Bose–Hubbard model on the square lattice at filling 1

Each site of the infinite square lattice holds any number of bosons, n = b†b. A site has 4 neighbours.
H = −Σ_⟨ij⟩ K_ij + Σ u_i, with K_ij = b_i†b_j + h.c. and u = 4n(n − 1).
Bound e, the lowest energy per site at mean density ⟨n⟩ = 1.

Bounds and percentage ranges are rounded outwards (lower ends down, upper ends up). Gaps and other percentages come from the printed numbers.

Anderson's bound writes H as a sum of overlapping cluster Hamiltonians h, each at least its lowest level. Single bonds need no chemical potential here. Each h conserves N = Σ n, so small N can be diagonalized (levels at or near the minimum are rounded down, to certified floors). For the tail of large N, h is bounded by a sum of one-site floors, since ±K_ij ≤ n_i + n_j.
A bond has h = −K₁₂ + ¼(u₁ + u₂). On |1, 1⟩, |2, 0⟩ (symmetrized) it is [0, −2; −2, 2]. For N = 0…2 the lowest levels are 0, −1, −1.2361. For whole n the floor is n² − 2n ≥ n − 2 on each end, so h ≥ N − 4, which is at least −1 from N = 3 on. So e ≥ 2 × (−1.2361) ≥ −2.473.

For the star of bonds around a site, let h be 0.6u − 1.01n at the centre, plus the mean of 0.4u + 0.11n − 2K over its 4 neighbours. For N = 0…9 the lowest levels are 0, −1.618, −2.209, −2.574, −2.7577, −2.7576, −2.548, −2.136, −1.532, −0.738. For whole n the floor is 2.4n² − 5.41n ≥ n − 4.01 on the centre and 0.4n² − 0.8725n ≥ n − 2.145 on each of 4 tips, so h ≥ N − 12.59, which is at least −2.59 from N = 10 on. The stars add up to H with u replaced by u − 0.9n, so e ≥ 0.9 − 2.7577 ≥ −1.858.

Trial states bound e from above. The best Gutzwiller product of one-site states that was found has probabilities P(0), P(1), … ≈ 0.197, 0.618, 0.174, 0.011, <0.001, … with |⟨b⟩| = 0.89. From its unrounded amplitudes, on-site energy 1.6731 and hopping −3.1847 give e ≤ −1.511. Products of clusters of 2 sites, holding 1/4 of the bonds, give −1.534. Those of 4 sites, holding 1/2 of the bonds, give −1.561.

In the table, a cluster's bonds first have equal weights within a class, each with its share of its ends. Then each u, n and bond gets its own weight. The chemical potential is optimized for every entry. Sectors up to the listed N are certified one by one, on symmetric states, which hold the lowest level by Perron–Frobenius. A double star is a bond and every bond that touches it. 'With all neighbours' adds every adjacent site, and all bonds among them. Gaps from the reweighted bounds to −1.561 are relative to T = 3.19, the size of the hopping energy in the cluster product.
clusters | sites | N ≤ | states in the largest sector | e ≥ (equal) | e ≥ (reweighted) | gap | seconds
bonds | 2 | 24 | 13 | −2.473 | −2.473 | 29% | 0.07
4-rings | 4 | 8 | 29 | −1.989 | −1.989 | 13% | 0.05
stars | 5 | 9 | 71 | −1.872 | −1.858 | 9.3% | 0.1
two 4-rings on one bond | 6 | 11 | 1120 | −1.860 | −1.835 | 8.6% | 0.5
double stars | 8 | 17 | 11514 | −1.796 | −1.763 | 6.3% | 4
bonds with all neighbours | 8 | 17 | 88605 | −1.791 | −1.760 | 6.2% | 46

Once averaged over the lattice's symmetries, a state has the same ⟨n⟩, ⟨u⟩ and ⟨K⟩ throughout each class, and reweighting exploits that. The optimum of the equally weighted bonds with all neighbours has these uncertified averages:
part | averages | its best share of the class's u or K
α: 2 sites of degree 4 | ⟨n⟩ = 1.00, ⟨u⟩ = 1.54 | 0.65
β: 2 sites of degree 1 | ⟨n⟩ = 1.00, ⟨u⟩ = 1.27 | 0.08
γ: 4 sites of degree 2 | ⟨n⟩ = 1.00, ⟨u⟩ = 1.46 | 0.27
1 bond α–α | ⟨K⟩ = 1.58 | 0.25
2 bonds α–β | ⟨K⟩ = 1.64 | 0.21
4 bonds α–γ | ⟨K⟩ = 1.61 | 0.48
2 bonds γ–γ | ⟨K⟩ = 1.69 | 0.06
After reweighting, ⟨u⟩ = 1.51 on sites and ⟨K⟩ = 1.63 on bonds. Leaving the weights of n, of u or of the bonds unoptimized gives −1.768, −1.786 or −1.786. With all weights free, also making equivalent sites agree on every P(n) up to n = 4 adds nothing visible. At the reweighted optimum (−1.760) the 8-site cluster has N = 8, and P(n) ≈ 0.180, 0.647, 0.165, 0.008, <0.001, … on a site of degree 4, against 0.193, 0.625, 0.172, 0.010, <0.001, … in the cluster product. Thus −1.760 ≤ e ≤ −1.561, and the Gutzwiller bound is too high by 1.5% to 7.9% of T.

With the hopping scaled by s, using reweighted two 4-rings on one bond:
s | e ≥ | Gutzwiller e ≤ | its largest |⟨b⟩|
1/4 | −0.094 | 0.000 | 0
1/2 | −0.437 | −0.165 | 0.67
3/4 | −1.058 | −0.759 | 0.83
5/4 | −2.686 | −2.337 | 0.92
3/2 | −3.576 | −3.205 | 0.94
2 | −5.421 | −5.014 | 0.96
As e is concave in s, the true hopping energy at s = 1 is at least (−5.421 + 1.561)/1 = −3.86 and at most (−1.561 + 0.437)/0.5 = −2.248.